Onsager's bound for 56 ions in a round harmonic trap

56 classical point ions move in three dimensions: 6 of kind A (charge q = 1, stiffness s = 1) and 50 of kind B (charge q = 2, stiffness s = 6). A pair at distance r has the energy qq′/r, and the trap gives each particle qsρ²/2, where ρ is its distance from the centre. Enclose the lowest energy E₀.

Bounds are rounded outwards (lower ones down, upper ones up). Percentage gaps come from the printed bounds.

Onsager's idea is to smear each charge over a ball of radius a. By Newton's theorem that can only lower the repulsions, and it adds the self-energy 3q²/(5a). The result is a charged fluid, whose energy is convex in its density, so it can't lie below the fluid's equilibrium.

The fluid. A layer that encloses the charge y balances at ρ³ = y/s, and adds (3/2)(sy²)^(1/3) per unit charge, whose integral is 0.9(sy⁵)^(1/3). Stiffer kinds lie inside, with empty gaps between them.
kind | y | ρ | energy
B | 0 to 100 | 0 to 2.554 | 3523.38
A | 100 to 106 | 4.642 to 4.733 | 197.75
The total is 3721.13.

Smearing also raises a particle's trap energy by (3/10)qsa². The two costs are least at a³ = q/s, when the ball has the fluid's density, and then total 0.9q²/a. The table uses the unrounded a.
kind | a | cost each | cost in all
A | 1 | 0.9 | 5.40
B | 0.6934 | 5.1921 | 259.61
Subtracting 265.01 gives E₀ ≥ 3456.12.

The best of 178 numerical descents gives 3456.12 ≤ E₀ ≤ 3464.36. Its particles lie at these ρ:
kind | fluid | crystal | 2a | median distance to the nearest particle of any kind
A | 4.64–4.73 | 6 at 4.67 | 2.00 | 2.69
B | 0.00–2.55 | 9 at 0.98–1.03, 41 at 2.02–2.13 | 1.39 | 1.12

Overlapping balls account for 10.3% of the gap (uncertified, from unrounded values): 183 BB pairs within 1.39, the closest at 1.09. The rest is the smeared crystal's energy above the fluid's. Relative to the correlation energy, 256.8, by which the crystal undercuts the 3721.13 of the fluid, the gap is 3.2%. Other shapes, each at its best size, do no better:
smearing | lower bound | gap
hollow spheres | 3442.8 | 8.4%
Gaussian clouds | 3447.1 | 6.7%
balls of one radius, 0.698 | 3455.48 | 3.5%

By the virial theorem the trap holds a third of E₀, so in any ground state its energy is between 1152.04 and 1154.79.